Three-spin clusters in a Heisenberg magnet on a tree of nine sites

Site i has spin sᵢ and spin vector Sᵢ (ħ = 1). Enclose the lowest eigenvalue E₀ of
  (a) H = 3S₁·S₂ + 2S₂·S₃ + 3S₃·S₄ + 2S₃·S₅ + 3S₃·S₆ + S₄·S₇ + S₅·S₈ + S₆·S₉, with all spins 1/2
  (b) H = S₁·S₂ + S₂·S₃ + S₃·S₄ + S₃·S₅ + S₃·S₆ + S₄·S₇ + S₅·S₈ + S₆·S₉, with all spins 1/2
  (c) H = 2S₁·S₂ + 2S₂·S₃ + 2S₃·S₄ + 2S₃·S₅ + 2S₃·S₆ + 2S₄·S₇ + 2S₅·S₈ + S₆·S₉, with all spins 1/2

Bounds are rounded outwards (lower ones down, upper ones up). Percentages come from the rounded numbers as printed.

(a) Giving each term its own lowest eigenvalue, E₀ ≥ −12. On the doublets of three spins ½, the swaps 2Sᵢ·Sⱼ + ½ act as reflections in mirrors 60° apart. So a cluster with couplings u, v, w has the levels −(u + v + w)/4 ± R/2, with R² = u² + v² + w² − uv − uw − vw, and a quartet at (u + v + w)/4. Split H into these parts:
  3S₁·S₂ + 2S₂·S₃ has R² = 9 + 4 − 6 = 7, minimum −5/4 − √7/2
  (1/2)S₃·S₄ + (1/2)S₃·S₅ has R² = 1/4 + 1/4 − 1/4 = 1/4, minimum −1/2
  (3/2)S₃·S₄ + (3/2)S₃·S₆ has R² = 9/4 + 9/4 − 9/4 = 9/4, minimum −3/2
  S₃·S₄ + S₄·S₇ has R² = 1 + 1 − 1 = 1, minimum −1
  (1/2)S₃·S₅ + (1/2)S₃·S₆ has R² = 1/4, minimum −1/2
  S₃·S₅ + S₅·S₈ has R² = 1, minimum −1
  S₃·S₆ + S₆·S₉ has R² = 1, minimum −1
The shared terms add up: 1/2 + 3/2 + 1 = 3 for S₃·S₄; 1/2 + 1/2 + 1 = 2 for S₃·S₅; 3/2 + 1/2 + 1 = 3 for S₃·S₆. So E₀ ≥ −27/4 − √7/2 ≥ −8.0729.

For an upper bound, take 3a + 3b + c + d, where a = (1,2)(3,4)(5,8)(6,9), b = (1,2)(3,6)(4,7)(5,8), c = (1,2)(3,5)(4,7)(6,9), d = (1,2)(4,6)(5,8)(7,9) are products of singlets (↑↓ − ↓↑)/√2, with the free spin up. Between two of them, Sᵢ·Sⱼ is −3/4 or 3/4 times the overlap if their bonds link i to j in an odd or even number of steps, and otherwise 0. So
  ⟨a|H|a⟩ = (3/4)(−3 − 3 − 1 − 1) = −6
  ⟨a|b⟩ = 1/4, ⟨a|H|b⟩ = (3/16)(−3 − 3 − 3 − 1 − 1 − 1) = −9/4
  ⟨a|c⟩ = 1/4, ⟨a|H|c⟩ = (3/16)(−3 − 3 − 2 − 1 − 1 − 1) = −33/16
  ⟨a|d⟩ = −1/4, ⟨a|H|d⟩ = (−3/16)(−3 − 3 + 3 − 1 − 1 − 1) = 9/8
  ⟨b|H|b⟩ = (3/4)(−3 − 3 − 1 − 1) = −6
  ⟨b|c⟩ = 1/4, ⟨b|H|c⟩ = (3/16)(−3 − 2 − 3 − 1 − 1 − 1) = −33/16
  ⟨b|d⟩ = −1/4, ⟨b|H|d⟩ = (−3/16)(−3 + 3 − 3 − 1 − 1 − 1) = 9/8
  ⟨c|H|c⟩ = (3/4)(−3 − 2 − 1 − 1) = −21/4
  ⟨c|d⟩ = −1/4, ⟨c|H|d⟩ = (−3/16)(−3 − 2 − 1 − 1 − 1) = 3/2
  ⟨d|H|d⟩ = (3/4)(−3 − 1) = −3
and ⟨H⟩ = [9·(−6) + 18·(−9/4) + 6·(−33/16) + 6·(9/8) + 9·(−6) + 6·(−33/16) + 6·(9/8) − 21/4 + 2·(3/2) − 3]/[9 + 18·(1/4) + 6·(1/4) + 6·(−1/4) + 9 + 6·(1/4) + 6·(−1/4) + 1 + 2·(−1/4) + 1] = −55/8 = −6.875.

Hence −8.0729 ≤ E₀ ≤ −6.875, a gap of 17% of the trial energy's depth below the spectrum's mean (at 0). Numerically (uncertified) E₀ ≈ −7.1326, so the lower bound has 78% of the slack.

(b) Term by term, E₀ ≥ −6. Split H into these parts:
  S₁·S₂ + S₂·S₃ has R² = 1, minimum −1
  S₃·S₄ + S₄·S₇ has R² = 1, minimum −1
  S₃·S₅ + S₅·S₈ has R² = 1, minimum −1
  S₃·S₆ + S₆·S₉ has R² = 1, minimum −1
So E₀ ≥ −4.

For an upper bound, take a + b + c + d, where a = (1,2)(3,4)(5,8)(6,9), b = (1,2)(3,5)(4,7)(6,9), c = (1,2)(3,6)(4,7)(5,8), d = (2,3)(4,7)(5,8)(6,9). So
  ⟨a|H|a⟩ = (3/4)(−1 − 1 − 1 − 1) = −3
  ⟨a|b⟩ = 1/4, ⟨a|H|b⟩ = (3/16)(−1 − 1 − 1 − 1 − 1 − 1) = −9/8
  ⟨a|c⟩ = 1/4, ⟨a|H|c⟩ = (3/16)(−1 − 1 − 1 − 1 − 1 − 1) = −9/8
  ⟨a|d⟩ = 1/4, ⟨a|H|d⟩ = (3/16)(−1 − 1 − 1 − 1 − 1 − 1) = −9/8
  ⟨b|H|b⟩ = (3/4)(−1 − 1 − 1 − 1) = −3
  ⟨b|c⟩ = 1/4, ⟨b|H|c⟩ = (3/16)(−1 − 1 − 1 − 1 − 1 − 1) = −9/8
  ⟨b|d⟩ = 1/4, ⟨b|H|d⟩ = (3/16)(−1 − 1 − 1 − 1 − 1 − 1) = −9/8
  ⟨c|H|c⟩ = (3/4)(−1 − 1 − 1 − 1) = −3
  ⟨c|d⟩ = 1/4, ⟨c|H|d⟩ = (3/16)(−1 − 1 − 1 − 1 − 1 − 1) = −9/8
  ⟨d|H|d⟩ = (3/4)(−1 − 1 − 1 − 1) = −3
and ⟨H⟩ = [−3 + 2·(−9/8) + 2·(−9/8) + 2·(−9/8) − 3 + 2·(−9/8) + 2·(−9/8) − 3 + 2·(−9/8) − 3]/[1 + 2·(1/4) + 2·(1/4) + 2·(1/4) + 1 + 2·(1/4) + 2·(1/4) + 1 + 2·(1/4) + 1] = −51/14 ≤ −3.6428.

Hence −4 ≤ E₀ ≤ −3.6428, a gap of 9.8% of the trial energy's depth below the spectrum's mean (at 0). Numerically E₀ ≈ −3.7083, so the lower bound has 82% of the slack.

(c) Term by term, E₀ ≥ −45/4. Split H into these parts:
  2S₁·S₂ + (3/2)S₂·S₃ has R² = 4 + 9/4 − 3 = 13/4, minimum −7/8 − √13/4
  (1/2)S₂·S₃ + (2/3)S₃·S₆ has R² = 1/4 + 4/9 − 1/3 = 13/36, minimum −7/24 − √13/12
  2S₃·S₄ + 2S₄·S₇ has R² = 4 + 4 − 4 = 4, minimum −2
  2S₃·S₅ + 2S₅·S₈ has R² = 4, minimum −2
  (4/3)S₃·S₆ + S₆·S₉ has R² = 16/9 + 1 − 4/3 = 13/9, minimum −7/12 − √13/6
Here 3/2 + 1/2 = 2 for S₂·S₃; 2/3 + 4/3 = 2 for S₃·S₆. So E₀ ≥ −23/4 − √13/2 ≥ −7.5528.

For an upper bound, take a + 2b + c + d, where a = (1,2)(3,4)(5,8)(6,9), b = (1,2)(3,6)(4,7)(5,8), c = (1,2)(3,5)(4,7)(6,9), d = (2,3)(4,7)(5,8)(6,9). So
  ⟨a|H|a⟩ = (3/4)(−2 − 2 − 2 − 1) = −21/4
  ⟨a|b⟩ = 1/4, ⟨a|H|b⟩ = (3/16)(−2 − 2 − 2 − 2 − 2 − 1) = −33/16
  ⟨a|c⟩ = 1/4, ⟨a|H|c⟩ = (3/16)(−2 − 2 − 2 − 2 − 2 − 1) = −33/16
  ⟨a|d⟩ = 1/4, ⟨a|H|d⟩ = (3/16)(−2 − 2 − 2 − 2 − 2 − 1) = −33/16
  ⟨b|H|b⟩ = (3/4)(−2 − 2 − 2 − 2) = −6
  ⟨b|c⟩ = 1/4, ⟨b|H|c⟩ = (3/16)(−2 − 2 − 2 − 2 − 2 − 1) = −33/16
  ⟨b|d⟩ = 1/4, ⟨b|H|d⟩ = (3/16)(−2 − 2 − 2 − 2 − 2 − 1) = −33/16
  ⟨c|H|c⟩ = (3/4)(−2 − 2 − 2 − 1) = −21/4
  ⟨c|d⟩ = 1/4, ⟨c|H|d⟩ = (3/16)(−2 − 2 − 2 − 2 − 2 − 1) = −33/16
  ⟨d|H|d⟩ = (3/4)(−2 − 2 − 2 − 1) = −21/4
and ⟨H⟩ = [−21/4 + 4·(−33/16) + 2·(−33/16) + 2·(−33/16) + 4·(−6) + 4·(−33/16) + 4·(−33/16) − 21/4 + 2·(−33/16) − 21/4]/[1 + 4·(1/4) + 2·(1/4) + 2·(1/4) + 4 + 4·(1/4) + 4·(1/4) + 1 + 2·(1/4) + 1] = −615/92 ≤ −6.6847.

Hence −7.5528 ≤ E₀ ≤ −6.6847, a gap of 13% of the trial energy's depth below the spectrum's mean (at 0). Numerically E₀ ≈ −6.8604, so the lower bound has 80% of the slack.